The number of promoted electrons in triplet AsH from energy bounds alone

AsH has a bond of 1.54 Å, with z pointing from As to H. Ĥ is the Coulomb Hamiltonian of 6 electrons (28 more are frozen) in 9 orbitals: 7σ² 8σ² 4π² of Hartree–Fock (ROHF) in cc-pVTZ, and the 5 virtual combinations with the largest summed exchange integrals with them. Its rounded integrals define a finite-basis problem, not the continuum one. Energies are in mEh, with totals counted from E(ROHF) = −2234.801 Eh. The spin-averaged Fock levels are 7σ −750 (80% on As), 8σ −439 (66% on As), 4π −154 (100% on As), 9σ 610 (55% on As), 2δ 871 and 5π 887. Percentages are uncertified weights of orbitals on atoms and, below, of vectors in excitations i → a of the ROHF determinant (only the largest are listed).

ψ is the lowest of 852 ³A₂ states (in C₂v), and A is the number of promoted electrons, the total occupation of the orbitals that ROHF leaves empty. Operators are projected on these states. Enclose ⟨A⟩ in ψ from the concavity of the lowest energy of Ĥ + λA, using a sharp floor under the second level and these trial states, found anew at each λ in fixed orbitals: configuration interaction truncated by excitation rank. Bounds are rounded outwards. Widths are taken from the printed bounds; other table entries, intermediate steps and diagnostics use unrounded values.

As exceptions, the worked example's bounds on ⟨A⟩, its δ, each λ* and ratios quoted in the text come from the printed numbers. The Ritz bound U is rounded up, and Temple's L down.

The ROHF value is 0. A's spectrum lies between A₋ = 0 and A₊ = 6. With ψ as a trial state, the lowest ³A₂ level of Ĥ + λA obeys E₀(λ) ≤ E₀(0) + λ⟨A⟩. So ⟨A⟩ is enclosed by a Ritz bound U ≥ E₀(0) and Temple's L = E − σ²/(β − E) ≤ E₀(±λ), where E and σ are a trial state's mean energy and spread. β is the second level (at λ = 0, 91% 8σ → 9σ) rounded down, and is proved by an untimed Cholesky factorization after lifting the lowest state. λ is in mEh.

CISDT (398 functions) has U = −52.58. At λ = 200, L = −44.514 − 28.900²/(784 + 44.514) ≈ −45.53, so ⟨A⟩ ≥ (−45.53 + 52.58)/200 ≈ 0.035. At λ = −200, L = −64.472 − 41.655²/(369 + 64.472) ≈ −68.48, so ⟨A⟩ ≤ (−52.58 + 68.48)/200 ≈ 0.080.
λ | E | σ | β | L | ⟨A⟩
−1000 | −871.49 | 164 | −921 | none | –
−500 | −100.80 | 63.9 | 48 | −128.23 | ≤ 0.152
−200 | −64.47 | 41.7 | 369 | −68.48 | ≤ 0.080
−100 | −57.89 | 37.5 | 474 | −60.54 | ≤ 0.080
−50 | −55.10 | 35.7 | 526 | −57.30 | ≤ 0.095
0 | −52.58 | 34.1 | 578 | −54.43 | –
50 | −50.29 | 32.6 | 629 | −51.86 | ≥ 0.014
100 | −48.20 | 31.3 | 681 | −49.55 | ≥ 0.030
200 | −44.51 | 28.9 | 784 | −45.53 | ≥ 0.035
500 | −36.26 | 23.6 | 1090 | −36.76 | ≥ 0.031
1000 | −27.75 | 18.1 | 1597 | −27.96 | ≥ 0.024

Summed over excited states, the uncertified curvature −E₀″(0) is χ = 2×0.0589²/1078 (81% 7σ → 9σ) + 2×0.103²/1485 (62% 8σ² → 9σ²) + 2×0.0905²/1860 (28% 8σ 4π → 2δ 5π) + 2×0.0698²/2002 (40% 7σ 4π → 9σ 5π) + … ≈ 9.50×10⁻⁵. If the uncertainty δ = U − L(0) = 1.85 and χ stayed constant, ±λ would give a width of 2δ/λ + χλ, which is least, 0.037, at λ* = √(3.70/(9.50×10⁻⁵)) ≈ 200. Of the actual 0.045, rounding aside, about 47% comes from the errors of L, 45% from curvature and the rest from the error of U. Upper bounds E cannot replace L: doing so at λ = ±10 would claim [0.04753, 0.04845], and miss the true 0.04892.

For each trial space, trying round λ in a range set by λ*, the excitation gap and A's spread, and with the width in units of 0.0489, the distance from ROHF's 0 to the uncertified true 0.0489:
trial | dimension | ms each | δ | λ* | best λ tried | lower | upper | width
ROHF | 1 | <0.1 | 160 | 1800 | 2000, −200 | A₋ | 1.3 | 27
CIS | 15 | 0.2 | 130 | 1700 | 2000, −200 | A₋ | 1.1 | 22
CISD | 108 | 0.4 | 5.6 | 340 | 500, −200 | 0.028 | 0.116 | 1.8
CISDT | 398 | 5 | 1.9 | 200 | ±200 | 0.035 | 0.080 | 0.92
CISDTQ | 720 | 23 | 0.012 | 16 | ±20 | 0.0474 | 0.0506 | 0.065
CISDTQ5 | 840 | 38 | 0.0014 | 5.4 | ±5 | 0.0484 | 0.0495 | 0.022

From CISDT to CISDTQ5, δ shrinks 1400-fold and the width 41-fold. The largest changes of occupation from ROHF are 7σ −0.019, 8σ −0.026, 9σ +0.020, 2δ +0.016 and 5π +0.013 (uncertified).

Varying As–H, with new orbitals, CISDTQ5 gives:
As–H | ROHF value | β − U | δ | λ | lower | upper
1.30 Å | 0 | 839 | 0.00075 | ±5 | 0.04077 | 0.04142
1.54 Å | 0 | 631 | 0.0014 | ±5 | 0.0484 | 0.0495
1.80 Å | 0 | 459 | 0.0025 | ±5 | 0.0602 | 0.0621
2.10 Å | 0 | 326 | 0.0045 | ±5 | 0.0810 | 0.0843
2.50 Å | 0 | 223 | 0.0088 | ±5 | 0.1219 | 0.1286

So ⟨A⟩ rises at each step from 1.30 Å to 2.50 Å.